A one-dimensional cluster A₂BC with contact forces

The real line holds two bosons A of mass 1, one particle B of mass 1 and one particle C of mass 5. H = Σpᵢ²/2mᵢ + Σgᵢⱼδ(xᵢ − xⱼ) over six pairs (ħ = 1), where g(AA) = −3, g(AB) = −1, g(AC) = −2 and g(BC) = −1. Is A₂BC stable, and where is the bottom E of its spectrum?

Decimal bounds, including those on the margin of stability, are rounded outwards (lower ones down, upper ones up). Percentages come from the printed bounds.

A pair of reduced mass μ has the cusp exp(−κ|x|), with κ = −μg: κ(AA) = 3 × 1/2 = 3/2, κ(AB) = 1 × 1/2 = 1/2, κ(AC) = 2 × 5/6 = 5/3 and κ(BC) = 1 × 5/6 = 5/6. So A₂ is bound at −½ × 3/2 × 3 = −9/4, AB is bound at −½ × 1/2 × 1 = −1/4, AC is bound at −½ × 5/3 × 2 = −5/3 and BC is bound at −½ × 5/6 × 1 = −5/12.

Hall–Post: the internal kinetic energy is the sum of the pairs' relative ones with weights (mᵢ + mⱼ)/8, and each weight divides that pair's energy. That gives E ≥ −(9/4)/(1/4) − 2 × (1/4)/(1/4) − 2 × (5/3)/(3/4) − (5/12)/(3/4) = −16.

Barta: E is at least the least Hψ/ψ of any positive ψ. The product ψ of the six cusps cancels every δ, and decays in each gap at the rate a = Σκ of the pairs spanning it. With vᵢ = −∂ᵢ ln ψ/mᵢ, the six orderings up to reflection have
ordering | a | v | Hψ/ψ = −Σ½mv² | probability
AABC | 11/3, 13/3, 25/6 | −11/3, −2/3, 1/6, 5/6 | −121/18 − 2/9 − 1/72 − 125/72 = −313/36 | 9/85
AACB | 11/3, 13/3, 11/6 | −11/3, −2/3, 1/2, 11/6 | −121/18 − 2/9 − 5/8 − 121/72 = −37/4 | 45/187
ABAC | 11/3, 9/2, 25/6 | −11/3, −5/6, 1/3, 5/6 | −121/18 − 25/72 − 1/18 − 125/72 = −319/36 | 26/255
ABCA | 11/3, 9/2, 11/3 | −11/3, −5/6, 1/6, 11/3 | −121/18 − 25/72 − 5/72 − 121/18 = −499/36 | 65/561
ACAB | 11/3, 9/2, 11/6 | −11/3, −1/6, 8/3, 11/6 | −121/18 − 5/72 − 32/9 − 121/72 = −433/36 | 130/561
BAAC | 11/6, 9/2, 25/6 | −11/6, −8/3, 1/3, 5/6 | −121/72 − 32/9 − 1/18 − 125/72 = −253/36 | 52/255
The least value, in ABCA, proves E ≥ −499/36 ≥ −13.8612. The probabilities go as 1/Πa, and averaging gives E ≤ −9.8763.

The v need not be a gradient. Squaring ∂ᵢ + mᵢvᵢ proves E ≥ −max Σ½mv² whenever the separation speeds of two neighbours, before and after their exchange, add up to at least −2g: 6 for AA, 2 for AB, 4 for AC and 2 for BC. The optimum rounds to this, with v reversed and negated in mirror images.
ordering | v | Σ½mv²
AABC | −3.89, −0.89, 0.2, 0.92 | 10.0981
AACB | −3.81, −0.81, 0.56, 1.84 | 10.0629
ABAC | −3.73, −1.09, −0.18, 1 | 10.0667
ABCA | −3.19, −0.8, 0.2, 3.02 | 10.06825
ACAB | −3.19, −0.24, 2.39, 2 | 10.0881
BAAC | −2.35, −2.99, 0.01, 1.06 | 10.04035
In ACAB, for instance, AC has 2.95 + 1.05 = 4 with CAAB, CA has 2.63 + 1.37 = 4 with AACB and AB has −0.39 + 2.39 = 2 with ACBA. Hence E ≥ −10.0981.

For an upper bound, let the rate in a gap depend freely on the two groups that it separates: a = 3.5 for A–ABC, 2 for B–A₂C, 4.6 for C–A₂B, 4.5 for A₂–BC and 4.6 for AB–AC.
ordering | probability | v | Σ½mv² | contacts Σga
AABC | 0.1050 | −3.5, −1, −0.1, 0.92 | 8.746 | −10.5 − 4.5 − 4.6 = −19.6
AACB | 0.2414 | −3.5, −1, 0.5, 2 | 9.250 | −10.5 − 9 − 2 = −21.5
ABAC | 0.1027 | −3.5, −1.1, 0, 0.92 | 8.846 | −3.5 − 4.6 − 9.2 = −17.3
ABCA | 0.1350 | −3.5, −1.1, 0.22, 3.5 | 12.98 | −3.5 − 4.6 − 7 = −15.1
ACAB | 0.2362 | −3.5, −0.22, 2.6, 2 | 11.63 | −7 − 9.2 − 2 = −18.2
BAAC | 0.1797 | −2, −2.6, 0, 0.92 | 7.496 | −2 − 13.8 − 9.2 = −25
The unrounded entries give E ≤ −9.9504, and sums of 3, 8 and 24 such functions, with identical particles told apart and then symmetrized, give −9.9670, −9.9927 and −10.0026 (1.3 s).

Against E ≤ −10.0026, relative gaps are 60% for Hall–Post, 39% for Barta and 0.68% for the unrounded v, whose bound is −10.0705 (20 ms). Uncertified, the optimum's multipliers (and the trial state) give probability 0.254 (0.245) to ACAB, 0.241 (0.242) to AACB and 0.152 (0.171) to BAAC, the trial state's three likeliest orderings, while ⟨δ⟩ is 2.11 (2.08) for AA, 1.33 (1.31) for AB, 2.41 (2.40) for AC and 1.52 (1.55) for BC.

The same bound on the fragments gives thresholds of at least −7.6147 for B + A₂C, at least −3.2198 for C + A₂B, at least −2.8673 for A + ABC, −8/3 for A₂ + BC and −23/12 for AB + AC. So A₂BC is stable, by at least 2.3879, or about 24% of |E|.